A one-dimensional cluster A₂B₂ with contact forces

The real line holds two bosons A of mass 3 and two bosons B of mass 2. H = Σpᵢ²/2mᵢ + Σgᵢⱼδ(xᵢ − xⱼ) over six pairs (ħ = 1), where g(AA) = 2, g(AB) = −3 and g(BB) = −4. Is A₂B₂ stable, and where is the bottom E of its spectrum?

Decimal bounds, including those on the margin of stability, are rounded outwards (lower ones down, upper ones up). Percentages come from the printed bounds.

A pair of reduced mass μ has the cusp exp(−κ|x|), with κ = −μg: κ(AA) = −2 × 3/2 = −3, κ(AB) = 3 × 6/5 = 18/5 and κ(BB) = 4 × 1 = 4. So AB is bound at −½ × 18/5 × 3 = −27/5 and B₂ is bound at −½ × 4 × 4 = −8.

Hall–Post: the internal kinetic energy is the sum of the pairs' relative ones with weights (mᵢ + mⱼ)/10, and each weight divides that pair's energy. Dropping the AA repulsion leaves E ≥ −4 × (27/5)/(1/2) − 8/(2/5) = −316/5 = −63.2000.

Barta: E is at least the least Hψ/ψ of any positive ψ. The product ψ of the six cusps cancels every δ, and decays in each gap at the rate a = Σκ of the pairs spanning it. With vᵢ = −∂ᵢ ln ψ/mᵢ, the four orderings up to reflection have
ordering | a | v | Hψ/ψ = −Σ½mv² | probability
AABB | 21/5, 72/5, 56/5 | −7/5, −17/5, 8/5, 28/5 | −147/50 − 867/50 − 64/25 − 784/25 = −271/5 | 82/445
ABAB | 21/5, 41/5, 56/5 | −7/5, −2, −1, 28/5 | −147/50 − 4 − 3/2 − 784/25 = −199/5 | 144/445
ABBA | 21/5, 41/5, 21/5 | −7/5, −2, 2, 7/5 | −147/50 − 4 − 4 − 147/50 = −347/25 | 192/445
BAAB | 56/5, 41/5, 56/5 | −28/5, 1, −1, 28/5 | −784/25 − 3/2 − 3/2 − 784/25 = −1643/25 | 27/445
The least value, in BAAB, proves E ≥ −1643/25 = −65.7200. The probabilities go as 1/Πa, halved for ABBA and BAAB with no separate mirror image, and averaging gives E ≤ −2923/89 ≤ −32.8426.

The v need not be a gradient. Squaring ∂ᵢ + mᵢvᵢ proves E ≥ −max Σ½mv² whenever the separation speeds of two neighbours, before and after their exchange, add up to at least −2g: −4 for AA, 6 for AB and 8 for BB. The optimum rounds to this, with v reversed and negated in mirror images.
ordering | v | Σ½mv²
AABB | −0.94, −2.94, 0.91, 4.91 | 39.227
ABAB | −2.55, −1.81, 0.34, 5.11 | 39.31535
ABBA | −3.23, −2, 2, 3.23 | 39.2987
BAAB | −4.26, 1, −1, 4.26 | 39.2952
In ABAB, for instance, AB has 0.74 + 5.26 = 6 with BAAB, BA has 2.15 + 3.85 = 6 with AABB and AB has 4.77 + 1.23 = 6 with ABBA. Hence E ≥ −39.31535.

For an upper bound, let the rate in a gap depend freely on the two groups that it separates: a = 6.7 for A–AB₂, 10.3 for B–A₂B, 13.6 for A₂–B₂ and 10.3 for AB–AB.
ordering | probability | v | Σ½mv² | contacts Σga
AABB | 0.2656 | −67/30, −2.3, 1.65, 5.15 | 44.66 | 13.4 − 40.8 − 41.2 = −68.6
ABAB | 0.3507 | −67/30, −1.8, 0, 5.15 | 37.24 | −20.1 − 30.9 − 30.9 = −81.9
ABBA | 0.2696 | −67/30, −1.8, 1.8, 67/30 | 21.44 | −20.1 − 41.2 − 20.1 = −81.4
BAAB | 0.1141 | −5.15, 0, 0, 5.15 | 53.05 | −30.9 + 20.6 − 30.9 = −41.2
The unrounded entries give E ≤ −36.8326, and sums of 3, 8 and 24 such functions, with identical particles told apart and then symmetrized, give −37.3145, −37.5897 and −37.6435 (1.3 s).

Against E ≤ −37.6435, relative gaps are 68% for Hall–Post, 75% for Barta and 4.3% for the unrounded v, whose bound is −39.2803 (10 ms). Dropping the AA repulsion lowers that to −44.739. Uncertified, the optimum's multipliers (and the trial state) give probability 0.340 (0.360) to ABAB, 0.328 (0.286) to AABB and 0.179 (0.234) to ABBA, the trial state's three likeliest orderings, while ⟨δ⟩ is 1.77 (2.61) for AA, 4.95 (4.85) for AB and 5.68 (5.58) for BB.

The same bound on the fragments gives thresholds of at least −25.0546 for A + AB₂, −54/5 for AB + AB, at least −10.3131 for B + A₂B and −8 for A₂ + B₂. So A₂B₂ is stable, by at least 12.5889, or about 33% of |E|.